Seven particles with a Yukawa potential: the lowest level of each permutation symmetry

Seven particles of equal mass move in the three-dimensional continuum at zero total momentum, with H = Σpᵢ²/2m + Σv(rᵢⱼ) over 21 pairs and v(r) = −exp(−0.05r)/r. Units are ħ = m = 1. Functions of their positions are sorted by Young diagrams, from the symmetric [7] to the antisymmetric [1,1,1,1,1,1,1]. Bound the bottom E of the spectrum for each diagram. Which orderings follow?

Bounds are rounded outwards (lower ones down, upper ones up). Gaps come from the printed numbers.

Pairs. At zero total momentum H is the sum over pairs of ap² + v with a = 2/7 (Hall–Post), so an even pair is above that operator's lowest even level, and an odd pair above its lowest odd one (0 if there is none). These are at least −0.8261 and −0.1722. On average, even pairs outnumber odd ones by the diagram's content, Σ(column − row).
Stars. H is also half the sum, over each choice of a central particle, of the others moving independently around it in ap² + v with a = 1/6 (Lévy-Leblond). They must fill its levels as if each column of the diagram were one kind of fermion. Let Fₙ be the sum of the lowest n states; labels such as 1p count the levels within a partial wave. A column of length n then contributes [(7 − n)Fₙ + nFₙ₋₁]/2. The lowest states are at or above −1.4507 (1s), −0.3275 (2s), −0.3271 (1p ×3) and −0.1219 (3s).
diagram | content | even, odd pairs | pairs: E ≥
[7] | 21 | 21, 0 | −17.35
[6,1] | 14 | 17.5, 3.5 | −15.06
[5,2] | 9 | 15, 6 | −13.43
[5,1,1] | 7 | 14, 7 | −12.78
[4,3] | 6 | 13.5, 7.5 | −12.45
[4,2,1] | 3 | 12, 9 | −11.47
[4,1,1,1] | 0 | 10.5, 10.5 | −10.49
[3,3,1] | 1 | 11, 10 | −10.81
[3,2,2] | −1 | 10, 11 | −10.16
[3,2,1,1] | −3 | 9, 12 | −9.51
[3,1,1,1,1] | −7 | 7, 14 | −8.20
[2,2,2,1] | −6 | 7.5, 13.5 | −8.53
[2,2,1,1,1] | −9 | 6, 15 | −7.54
[2,1,1,1,1,1] | −14 | 3.5, 17.5 | −5.91
[1,1,1,1,1,1,1] | −21 | 0, 21 | −3.62
Stars beat pairs for none of these; for [1,1,1,1,1,1,1] they give 3.5 F₆ ≥ −10.09.

Upper bounds come from one determinant for each column, a product that has exactly that symmetry because the columns fill nested sets of oscillator orbitals, the lowest being exp(−r²/2s), filled in the order x, y, z, xx, xy, xz, yy, …. With Q quanta, their internal kinetic energy is (Q + 9)/2s, and their potential energy is a sum of Talmi integrals Iₖ, the means of v in the densities r²ᵏ exp(−r²/2s). As v is concave in r², any tangent α + λr² lies above it, and that solvable problem bounds E from the same side (envelope theory). The gap to the best lower bound is relative to the size of the lower bound.
diagram | Q | ⟨V⟩ | s | E ≤ | envelope: E ≤ | gap
[7] | 0 | 21I₀ | 0.289 | −14.56 | −7.14 | 16%
[6,1] | 1 | (35/2)I₀ + (7/2)I₁ | 0.4 | −11.49 | −5.60 | 24%
[5,2] | 2 | (59/4)I₀ + (11/2)I₁ + (3/4)I₂ | 0.539 | −9.22 | −4.46 | 31%
[5,1,1] | 2 | 14I₀ + 7I₁ | 0.547 | −9.06 | −4.46 | 29%
[4,3] | 3 | (51/4)I₀ + 6I₁ + (9/4)I₂ | 0.705 | −7.53 | −3.60 | 40%
[4,2,1] | 3 | (23/2)I₀ + (17/2)I₁ + I₂ | 0.725 | −7.30 | −3.60 | 36%
[4,1,1,1] | 3 | (21/2)I₀ + (21/2)I₁ | 0.742 | −7.11 | −3.60 | 32%
[3,3,1] | 4 | (39/4)I₀ + (17/2)I₁ + (11/4)I₂ | 0.937 | −5.97 | −2.93 | 45%
[3,2,2] | 4 | 9I₀ + 10I₁ + 2I₂ | 0.955 | −5.85 | −2.93 | 42%
[3,2,1,1] | 4 | (33/4)I₀ + (23/2)I₁ + (5/4)I₂ | 0.972 | −5.73 | −2.93 | 40%
[3,1,1,1,1] | 5 | (27/4)I₀ + (109/8)I₁ − 2I₂ + (21/8)I₃ | 1.22 | −4.80 | −2.40 | 41%
[2,2,2,1] | 5 | 6I₀ + (25/2)I₁ + (5/2)I₂ | 1.27 | −4.58 | −2.40 | 46%
[2,2,1,1,1] | 6 | (81/16)I₀ + (231/16)I₁ − (33/16)I₂ + (57/16)I₃ | 1.55 | −3.92 | −1.97 | 48%
[2,1,1,1,1,1] | 7 | (25/8)I₀ + (67/4)I₁ − (35/8)I₂ + (11/2)I₃ | 1.95 | −3.19 | −1.63 | 46%
[1,1,1,1,1,1,1] | 9 | (157/8)I₁ − (31/4)I₂ + (73/8)I₃ | 3.05 | −2.09 | −1.11 | 42%

What follows. The bounds order 46 of the 105 pairs of diagrams, through chains of these steps: [7] is below [5,2], [5,1,1], [4,3], [4,2,1], [4,1,1,1], [3,3,1], [3,2,2] and [3,2,1,1]; [6,1] is below [4,2,1], [4,1,1,1], [3,3,1], [3,2,2], [3,2,1,1], [3,1,1,1,1], [2,2,2,1] and [2,2,1,1,1]; [5,2] and [5,1,1] are below [3,1,1,1,1], [2,2,2,1], [2,2,1,1,1] and [2,1,1,1,1,1]; [4,3], [4,2,1], [4,1,1,1] and [3,3,1] are below [2,1,1,1,1,1] and [1,1,1,1,1,1,1]; [3,2,2], [3,2,1,1], [3,1,1,1,1], [2,2,2,1] and [2,2,1,1,1] are below [1,1,1,1,1,1,1].